Spectral gap of a quantum graph with 13 vertices and 17 wires

The wires are AB, AC, AG, BD, CD, FK, GH, JM of length 1; BE, CF, DF, EG, EH, HI, HJ, IJ, IL of length 2. The Hamiltonian is −d²/dx², with ψ continuous and outgoing slopes that add up to zero at each vertex, so λ₁ = 0. Bound the gap λ₂. Does deleting a wire raise it or lower it?

Bounds are rounded outwards (lower ones down, upper ones up). Percentages and ratios come from the printed bounds.

Cutting FK, IL or JM disconnects the graph, so rearrangement compares it only with an interval of the same length 26 (Nicaise): λ₂ ≥ π²/676 ≥ 0.0146.

From above, take ψ linear on each wire, with A = −5, B = −6, C = −8, D = −8, E = −1, F = −10, G = −1, H = 4, I = 10, J = 9, K = −11, L = 12, M = 10.

wire | ℓ | ∫ψ′² | ∫ψ | ∫ψ²
AB | 1 | 1 | −11/2 | 91/3
AC | 1 | 9 | −13/2 | 43
AG | 1 | 16 | −3 | 31/3
BD | 1 | 4 | −7 | 148/3
BE | 2 | 25/2 | −7 | 86/3
CD | 1 | 0 | −8 | 64
CF | 2 | 2 | −18 | 488/3
DF | 2 | 2 | −18 | 488/3
EG | 2 | 0 | −2 | 2
EH | 2 | 25/2 | 3 | 26/3
FK | 1 | 1 | −21/2 | 331/3
GH | 1 | 25 | 3/2 | 13/3
HI | 2 | 18 | 14 | 104
HJ | 2 | 25/2 | 13 | 266/3
IJ | 2 | 1/2 | 19 | 542/3
IL | 2 | 2 | 22 | 728/3
JM | 1 | 1 | 19/2 | 271/3
all | 26 | 119 | −7/2 | 4148/3

With its mean removed, λ₂ ≤ 119/(4148/3 − (−7/2)²/26) = 37128/431245 ≤ 0.08610.

On all such functions, ∫ψ′² − 0.084∫ψ² has the diagonal (2.916, 2.388, 2.388, 2.388, 1.332, 1.86, 2.388, 2.304, 1.332, 1.86, 0.972, 0.444, 0.972) and the off-diagonals −1.014 for ℓ = 1 and −0.528 for ℓ = 2. Of its pivots 2.92, 2.04, 1.97, 1.17, 1.10, 1.05, 0.880, −0.333, 2.17, 2.65, 0.909, 0.163, 0.014, one is negative, so these functions' gap exceeds 0.084. The rest of a general ψ vanishes at the vertices, adds its energy without a cross term, and costs at least π²/4. By Cauchy–Schwarz, 1/λ₂ ≤ 1/0.084 + 4/π², so λ₂ ≥ 0.08123. Dividing the wires into equal elements, the same two arguments give:

length | nodes | lower | upper | width/upper | time
1 | 22 | 0.08300 | 0.08372 | 0.86% | 3 ms
1/2 | 48 | 0.08310 | 0.08328 | 0.22% | 4 ms
1/4 | 100 | 0.083128 | 0.083172 | 0.053% | 10 ms
1/8 | 204 | 0.083133 | 0.083145 | 0.014% | 40 ms

On a wire of length ℓ, a solution of energy k² is fixed by its end values, which allows an exact count. The number of levels below k² is Σ⌊kℓ/π⌋ plus the number of negative Gaussian pivots of the vertex matrix with diagonal Σ cot kℓ and off-diagonals −1/sin kℓ.

Here every kℓ is below π, so only the pivots count.

k | pivots, A to M | count
0.28833 | 10.1, 7.06, 6.85, 4.04, 3.82, 3.61, 3.03, −1.28, 7.25, 8.99, 3.08, 0.555, 9.1×10⁻⁵ | 1
0.28834 | 10.1, 7.06, 6.85, 4.04, 3.82, 3.61, 3.03, −1.28, 7.25, 8.99, 3.08, 0.555, −0.00022 | 2

The count alone gives 0.0831341 ≤ λ₂ ≤ 0.0831400, and its lower bound is 5.7 times the first one.

Deleting a wire removes both a connection and some length. The same count is repeated for each wire that lies on a loop.

deleted | trial ψ at its vertices | new λ₂ ≥ | new λ₂ ≤ | change of midpoint
HI | 4, 10 | 0.059114 | 0.059115 | −29%
BE | −6, −1 | 0.067189 | 0.067190 | −19%
EH | −1, 4 | 0.068302 | 0.068303 | −18%
GH | −1, 4 | 0.046581 | 0.046582 | −44%
HJ | 4, 9 | 0.064870 | 0.064871 | −22%
AG | −5, −1 | 0.045478 | 0.045479 | −45%
AC | −5, −8 | 0.066141 | 0.066142 | −20%
BD | −6, −8 | 0.071564 | 0.071565 | −14%
CF | −8, −10 | 0.089287 | 0.089288 | +7.4%
DF | −8, −10 | 0.090603 | 0.090604 | +9.0%
AB | −5, −6 | 0.083558 | 0.083559 | +0.51%
IJ | 10, 9 | 0.094853 | 0.094854 | +14%
CD | −8, −8 | 0.086809 | 0.086810 | +4.4%
EG | −1, −1 | 0.083135 | 0.083136 | unresolved

Among these, the largest rise is 14%, for IJ, and the largest fall is 45%, for AG.